Bound states of a network with two attractive vertices and one lead

The wires are AH, DH, EH of length 1; AB, BC of length 2; AD, CF, DE, EF, EG of length 3. A half-infinite lead starts at D. A continuous ψ has the energy ∫ψ′² + Σαψ(vertex)², with α = −1 at E; α = −1/2 at H; α = 0 at A and G; α = 1 at C and F; α = 2 at B and D. Count the levels λ = −κ² below the continuum, and bound them.

Bounds on λ and κ are rounded outwards (lower ones down, upper ones up), and for the supersolution κ coth κℓ is rounded down and κ/sinh κℓ up. Percentages and factors come from the printed bounds, and are rounded up.

For given vertex values, named after the vertices, the least energy is approached with ψ linear on the wires and nearly constant on the leads:

11A²/6 + 3B² + 11C²/6 + 11D²/3 + E² + 5F²/3 + G²/3 + 5H²/2 − AB − 2AD/3 − 2AH − BC − 2CF/3 − 2DE/3 − 2DH − 2EF/3 − 2EG/3 − 2EH
= (1/3)(G − E)² + 3(B − A/6 − C/6)² + (7/4)(C − A/21 − 4F/21)² + (101/63)(F − A/101 − 21E/101)² + (529/303)(A − 101D/529 − E/529 − 303H/529)² + (1906/529)(D − 265E/2859 − 315H/953)² + (4858/8577)(E − 4770H/2429)² − (3161/4858)H².

With one negative square, there is exactly one negative level.

Cutting every wire at its midpoint lowers all levels, and forcing ψ = 0 at a vertex's neighbours raises the lowest. Either way, each attractive vertex is left at the centre of a star, whose κ solves one equation.

vertex | cut star | pinned star
E | κ[tanh(κ/2) + 3 tanh(3κ/2)] = 1, κ ≤ 0.48 | unbound: Σ1/ℓ = 2 ≥ 1
H | κ[3 tanh(κ/2)] = 1/2, κ ≤ 0.586 | unbound: Σ1/ℓ = 3 ≥ 1/2

So λ₁ ≥ −0.344. No pinned star binds, though the network does.

For given vertex values, the least energy plus κ²∫ψ² is a quadratic form. Its matrix Q has the diagonal α + κ×(leads) + Σκ coth κℓ and the off-diagonals −κ/sinh κℓ. At κ = 0.19, (κ coth κℓ, κ/sinh κℓ) is (1.012, 0.995) for ℓ = 1; (0.523, 0.489) for ℓ = 2; (0.368, 0.316) for ℓ = 3. Rounded down and applied to (23, 5, 3, 15, 51, 10, 44, 35), Q gives

A: 1.903×23 − 0.489×5 − 0.316×15 − 0.995×35 = 1.759
B: 3.046×5 − 0.489×(23 + 3) = 2.516
C: 1.891×3 − 0.489×5 − 0.316×10 = 0.068
D: 3.938×15 − 0.316×(23 + 51) − 0.995×35 = 0.861
E: 1.116×51 − 0.316×(15 + 10 + 44) − 0.995×35 = 0.287
F: 1.736×10 − 0.316×(3 + 51) = 0.296
G: 0.368×44 − 0.316×51 = 0.076
H: 2.536×35 − 0.995×(23 + 15 + 51) = 0.205

Such a positive vector with no negative row (a supersolution) makes Q positive semidefinite, so λ₁ ≥ −0.0361. In general Q has one negative pivot for each level below −κ². Take the pivots from A to H.

At κ = 0.175 they are 1.89, 2.91, 1.80, 3.86, 1.07, 1.58, 0.263, 0.0015, and at 0.174 the negative one is H's −0.0040, so −0.03063 ≤ λ₁ ≤ −0.03027.

Against that upper bound, κ² of the deepest cut star overstates the binding energy by at most a factor of 12, and the supersolution, with κ set just above the numerical ground state's, overstates it by at most 20%.

With R the inverse of the zero-energy form's matrix, changing one α by −1/Rᵥᵥ makes that form singular, and a level passes through zero.

vertex | α | Rᵥᵥ | the count becomes
A | 0 | −0.1153 | 0 for α ≥ about 8.67
B | 2 | 0.3415 | 2 for α < about −0.928
C | 1 | 0.5794 | 2 for α < about −0.726
D | 2 | −0.1110 | 0 for α ≥ about 11.0
E | −1 | −4.161 | 0 for α ≥ about −0.760
F | 1 | 0.4356 | 2 for α < about −1.30
G | 0 | −1.161 | 0 for α ≥ about 0.861
H | −1/2 | −1.537 | 0 for α ≥ about 0.151